²⁵Ne in the d5/2–s1/2–d3/2 shell model with a contact force, spin 5/2

²⁵Ne is modelled as two protons and seven neutrons outside an inert ¹⁶O core, in the finite basis of the orbits 0d5/2, 1s1/2 and 0d3/2 at ε = 0, 0.9 and 5.1 MeV. They interact only through the contact force −C b³ δ(r₁ − r₂), for oscillator orbitals of length b, with C = 60 MeV for pairs of isospin 0 and 80 MeV for isospin 1. Bound E, the lowest of the 1,219 levels with spin I = 5/2.

Bounds are rounded outwards (lower ones down, upper ones up). Gaps come from the printed numbers, and each set of other percentages is rounded to sum to 100%, counting any unlisted rest.

Diagonal elements of the interaction V, in MeV:
d5/2–d5/2, J = 0…5: −4.00, −1.63, −0.91, −0.91, −0.38, −1.43
d5/2–s1/2, J = 2, 3: −0.48, −1.19 (T = 0) and −0.95, 0 (T = 1)
d5/2–d3/2, J = 1…4: −3.60, −1.43, −0.74, −1.43 (T = 0) and 0, −0.46, 0, −1.52 (T = 1)
s1/2–s1/2, J = 0, 1: −3.25, −2.44
s1/2–d3/2, J = 1, 2: −1.19, −0.71 (T = 0) and 0, −0.63 (T = 1)
d3/2–d3/2, J = 0…3: −2.67, −1.20, −0.53, −1.20
Between J = 0 pairs in d5/2, s1/2, d3/2, V ≈ [−4.00, −1.37, −3.27; −1.37, −3.25, −1.12; −3.27, −1.12, −2.67].

Average over all determinants of protons (d5/2)², neutrons (d5/2)⁶ (s1/2)¹. Pair counts times means of the unrounded V, isospin 0 then 1, are 7·(−1.286) + 21·(−0.800) for d5/2–d5/2 and 1·(−0.893) + 7·(−0.397) for d5/2–s1/2. With Σε = 0.9, this centroid, taken without regard to spin, is −28.57.

H is the sum over 36 pairs of V + (ε₁ + ε₂)/8, whose lowest eigenvalues, with their (J, T), are at least −7.001 (0, 1), −5.123 (1, 0), −2.562 (2, 1) and −2.249 (0, 1). So E ≥ 36·(−7.001) ≥ −252.04. By Sasaki's bound one pair state holds at most (9 − 1)/2 = 4 pairs, so filling the multiplets gives E ≥ 12·(−7.001) + 12·(−5.123) + 12·(−2.562) ≥ −176.24.

Minimizing ⟨H⟩ over two-body density matrices that obey necessary conditions gives a lower bound. Coupled to good angular momentum, the matrix has 63 entries, with ⟨I²⟩ = 35/4 (which fixes the spin only on average) and ⟨T²⟩ ≥ 35/4. D, Q and G require ⟨O†O⟩ ≥ 0 for O = aa, a†a† and a†a, and T1 and T2 require ⟨O†O + OO†⟩ ≥ 0 for a†a†a† and a†a†a, in blocks labelled by the rank and isospin of O. Where a row's optimum clearly violates a block not yet imposed, one is named. The last row gives up isospin averaging, to fix exactly Z = 2 valence protons.
conditions | blocks, largest size | E ≥ | gap | violated eigenvalue | time
D | 10, 5 | −165.78 | 1628% | G(1, 0): −5.8 | 30 ms
DQ | 20, 5 | −163.33 | 1597% | G(1, 0): −3.5 | 50 ms
DG | 22, 8 | −48.49 | 151% | T2(3/2, 1/2): −0.26 | 70 ms
DQG | 32, 8 | −48.49 | 151% | T2(3/2, 1/2): −0.26 | 80 ms
+T1 | 45, 22 | −47.12 | 134% | T2(3/2, 1/2): −0.13 | 0.2 s
+T2 | 60, 66 | −42.17 | 71% | – | 0.9 s
+sharp Z | 64, 130 | −39.13 | 33% | – | 14 s
From above, diagonalization (4,882 states, 0.3 s) gives −36.51. So −39.13 ≤ E ≤ −36.51 MeV, with the lower bound from the +sharp Z row, whose own certificate isn't printed. Gaps to that upper bound are shares of 7.94 MeV, the trial state's gain below the centroid.

In the trial state, the DQG certificate's squares make up its gap of 11.98 MeV (G 65%, D 35%). Of its 12 G blocks, these matter most. Listed, from unrounded values, are the lowest eigenvalue at the DQ optimum, the MeV lost if the block is dropped, its squares' value in the trial state, and the main transitions in its leading square.
block | eigenvalue | loss | value | transitions
(1, 0) | −3.50 | 21 | 0.65 | 51% d3/2→d5/2, 25% d3/2→d3/2, 12% d5/2→d3/2
(3, 0) | −1.72 | 11 | 1.76 | 61% d3/2→d5/2, 25% d3/2→d3/2, 7% s1/2→d5/2
(2, 0) | −2.19 | 4.9 | 1.05 | 50% d3/2→s1/2, 29% s1/2→d5/2, 11% d5/2→s1/2
(1, 1) | −0.98 | 2.7 | 3.83 | 48% d3/2→d5/2, 18% d5/2→d5/2, 17% s1/2→s1/2
(2, 1) | −0.47 | 0.054 | 0.34 | 49% d3/2→s1/2, 17% s1/2→d5/2, 13% d3/2→d5/2
(5, 0) | −0.79 | 0.034 | 0.12 | 100% d5/2→d5/2

The orbits' occupations (uncertified), and the number of pairs in the fullest J = 0 isotriplet:
optimum | d5/2 | s1/2 | d3/2 | pairs
DQ | 4.63 | 2.00 | 2.37 | 21.75
DQG | 5.94 | 1.98 | 1.08 | 2.14
+T1 | 5.63 | 1.86 | 1.51 | 2.51
+T2 | 6.32 | 1.74 | 0.94 | 2.16
diagonalization | 5.96 | 2.45 | 0.59 | 2.04

The lowest level of each of these spins, with the same H, has these two lower bounds and upper bound:
I | DQG | +T2, proton number fixed exactly | E ≤
1/2 | −49.34 | −40.19 | −36.89
3/2 | −49.03 | −39.80 | −35.36
5/2 | −48.49 | −39.13 | −36.51
7/2 | −47.72 | −38.13 | −33.18
9/2 | −46.69 | −36.77 | −32.76
11/2 | −45.40 | −35.01 | −31.01
13/2 | −43.85 | −32.84 | −29.31
These figures can't order I = 3/2, 5/2 or 7/2 against I = 1/2. Above the I = 1/2 level, I = 9/2 lies at 0.12 to 7.43, I = 11/2 lies at 1.88 to 9.18 and I = 13/2 lies at 4.05 to 10.88 MeV.